Entropy of the five-colouring problem on a two-dimensional net with coordination 4, 5 and 6

The infinite net has sites A, B, C and D in each cell (x,y). The bonds are A–B, A–B(1,0), A–C(1,−1), A–D, A–D(0,−1), B–C, B–D, B–D(0,−1), C–D, C–D(−1,0) and their translates, where a bare letter means cell 0. Each site has one of the colours a, b, c, d, e, and δᵢⱼ is 1 for equal colours and 0 otherwise. The Boltzmann weight has a factor (1 − δᵢⱼ) for each bond. Z sums these weights on a box of N sites with free boundaries. Bound p = lim (ln Z)/N, the entropy per site.

Bounds are rounded outwards (lower ones down, upper ones up). Gaps and percentages come from the printed numbers.

Label sublattices by y mod 2, and give the states a, b, c, d, e independent probabilities (0, 0, 1/2, 1/2, 0) on A₀, B₁ and C₀; (1/2, 1/2, 0, 0, 0) on A₁, B₀ and C₁; (0, 0, 0, 0, 1) on D, which breaks no exclusion. No state has an entropy above p, so p ≥ 0.5198.

Order the sites by y, then x, then letter, and write the weight as a product of one factor W per site, which depends on that site and on a few earlier ones, its shield. Summing over the last site turns its W into a number R(shield), and so on backwards, so each site multiplies Z by between min R and max R. Moving a positive factor from some sites in one W to their translates in another leaves p unchanged, and can make R more even. Each site is numbered 0, and its shield 1, 2, … is the first k of its list, but always includes those before the semicolon, with which it interacts.
A: C(1,−1), D(0,−1); D(1,−1), A(−1,0), D(−1,0), C(2,−1), D(2,−1), C(3,−1)
B: A, A(−1,0), D(0,−1); D(−1,0), D(1,−1), C(2,−1), D(−2,0), C(−1,0)
C: B, D(−1,0); A, D(1,−1), D(−2,0), C(−1,0), C(2,−1), D(2,−1)
D: C, B, A; D(1,−1), D(−1,0), C(2,−1), D(2,−1), D(−2,0)
Shield states are listed up to permuting the colours. States that break an exclusion within the shield cannot occur, and are left out.

With nothing moved, only the sites that interact with site 0 matter.
A: With the exclusion already obeyed on 1–2, W = (1 − δ₀₁)(1 − δ₀₂), and R = 3 always.
B: With the exclusion already obeyed on 1–3, W = (1 − δ₀₁)(1 − δ₀₂)(1 − δ₀₃), so R(aab) = R(abb) = 3, R(abc) = 2.
C: W = (1 − δ₀₁)(1 − δ₀₂), so R(aa) = 4, R(ab) = 3.
D: With the exclusion already obeyed on 1–2 and 2–3, W = (1 − δ₀₁)(1 − δ₀₂)(1 − δ₀₃), so R(aba) = 3, R(abc) = 2.
Hence 3 × 2 × 3 × 2 ≤ e^(4p) ≤ 3 × 3 × 4 × 3, and 0.895 ≤ p ≤ 1.171.

At k = 3, move factors from 1,3 of D to 0,3 of C.
A: With the exclusion already obeyed on 1–2 and 1–3, W = (1 − δ₀₁)(1 − δ₀₂), and R = 3 always.
B: With the exclusion already obeyed on 1–3, W = (1 − δ₀₁)(1 − δ₀₂)(1 − δ₀₃), so R(aab) = R(abb) = 3, R(abc) = 2.
C: With the exclusion already obeyed on 1–3, W = (1 − δ₀₁)(1 − δ₀₂) · (3/2)^δ₀₃, so R(aab) = 3/2 + 3 = 9/2, R(abb) = 3, R(abc) = 3/2 + 2 = 7/2.
D: With the exclusion already obeyed on 1–2 and 2–3, W = (1 − δ₀₁)(1 − δ₀₂)(1 − δ₀₃) · (2/3)^δ₁₃, and R = 3×2/3 = 2 always.
Hence 3 × 2 × 3 × 2 ≤ e^(4p) ≤ 3 × 3 × 9/2 × 2, and 0.895 ≤ p ≤ 1.099.

At k = 4, move factors from 2,4 of A to 3,0 of A; 1,2 of B to 0,4 of A; 2,3 of B to 0,3 of A; 1,2 of C to 0,4 of B and 1,3 of D to 0,3 of C.
A: With the exclusion already obeyed on 1–2 and 1–3, W = (1 − δ₀₁)(1 − δ₀₂) · (6/7)^(δ₀₃ − δ₂₄) · (7/5)^(δ₀₃ + δ₀₄), so R(abba) = 3, R(abbb) = 7/2, R(abbc) = 17/5, R(abca) = 16/5, R(abcb) = 7/5 + 2×7/6 = 56/15, R(abcc) = 92/25, R(abcd) = 18/5.
B: With the exclusion already obeyed on 1–3 and 2–4, W = (1 − δ₀₁)(1 − δ₀₂)(1 − δ₀₃) · (5/7)^(δ₁₂ + δ₂₃) · (5/4)^δ₀₄, so R(aabb) = R(abba) = 3×5/7 = 15/7, R(aabc) = R(abbc) = 25/28 + 2×5/7 = 65/28, R(abca) = R(abcc) = 2, R(abcd) = 5/4 + 1 = 9/4.
C: With the exclusion already obeyed on 1–3, W = (1 − δ₀₁)(1 − δ₀₂) · (4/5)^δ₁₂ · (3/2)^δ₀₃, so R(aaba) = R(aabb) = R(aabc) = 6/5 + 3×4/5 = 18/5, R(abba) = R(abbb) = R(abbc) = 3, and otherwise R = 7/2.
D: With the exclusion already obeyed on 1–2 and 2–3, W = (1 − δ₀₁)(1 − δ₀₂)(1 − δ₀₃) · (2/3)^δ₁₃, and R = 3×2/3 = 2 always.
Hence 3 × 2 × 3 × 2 ≤ e^(4p) ≤ 56/15 × 65/28 × 18/5 × 2, and 0.895 ≤ p ≤ 1.034.

At k = 5, move factors from 2,4 of A to 3,0 of A; 1,2 of B to 0,4 of A; 2,3 of B to 0,3 of A; 2,3 of C to 5,0 of A; 1,2 of C to 0,4 of B and 1,3 of D to 0,3 of C.
A: With the exclusion already obeyed on 1–2, 1–3 and 4–5, W = (1 − δ₀₁)(1 − δ₀₂) · (6/7)^(δ₀₃ + δ₀₅ − δ₂₄) · (7/5)^(δ₀₃ + δ₀₄). The 20 sums run from R(abbac) = 6/7 + 2 = 20/7 to R(abcba) = 7/5 + 2×7/6 = 56/15.
B: With the exclusion already obeyed on 1–3 and 2–4, W = (1 − δ₀₁)(1 − δ₀₂)(1 − δ₀₃) · (5/7)^(δ₁₂ + δ₂₃) · (9/7)^δ₀₄. The 27 sums run from R(abcaa) = 2 to R(aabca) = 45/49 + 2×5/7 = 115/49.
C: With the exclusion already obeyed on 1–3, W = (1 − δ₀₁)(1 − δ₀₂) · (7/6)^δ₂₃ · (7/9)^δ₁₂ · (3/2)^δ₀₃, and R = 7/6 + 3×7/9 = 7/2 always.
D: With the exclusion already obeyed on 1–2, 2–3 and 1–5, W = (1 − δ₀₁)(1 − δ₀₂)(1 − δ₀₃) · (2/3)^δ₁₃, and R = 3×2/3 = 2 always.
Hence 20/7 × 2 × 7/2 × 2 ≤ e^(4p) ≤ 56/15 × 115/49 × 7/2 × 2, and 0.922 ≤ p ≤ 1.030.

Next, arbitrary moved factors are optimized for each side separately, the lower one by a local search. The upper bound is then the Markov entropy decomposition, which replaces the entropy per site by that of a site given its shield. Gaps are relative to Δ ≈ 0.995, the midpoint of the best bounds.
k | shield states | p ≥ | p ≤ | gap/Δ | time
2 | 8 | 0.895 | 1.171 | 28% | 0.05 s
3 | 10 | 0.895 | 1.099 | 21% | 0.06 s
4 | 31 | 0.895 | 1.025 | 13% | 0.1 s
5 | 104 | 0.968 | 1.015 | 4.7% | 0.1 s
6 | 304 | 0.983 | 1.004 | 2.1% | 0.2 s
7 | 1,170 | 0.989 | 1.001 | 1.2% | 0.7 s
8 | 4,322 | 0.9912 | 0.9990 | 0.78% | 14 s

The Bethe approximation, 1.0516, lies 5.3% of Δ above the best upper bound. At k = 6, the upper bound is 1.171 with nothing moved, no better with one-site factors, 1.009 with pairs, 1.007 with triples and 1.004 with four-site factors, as with all factors.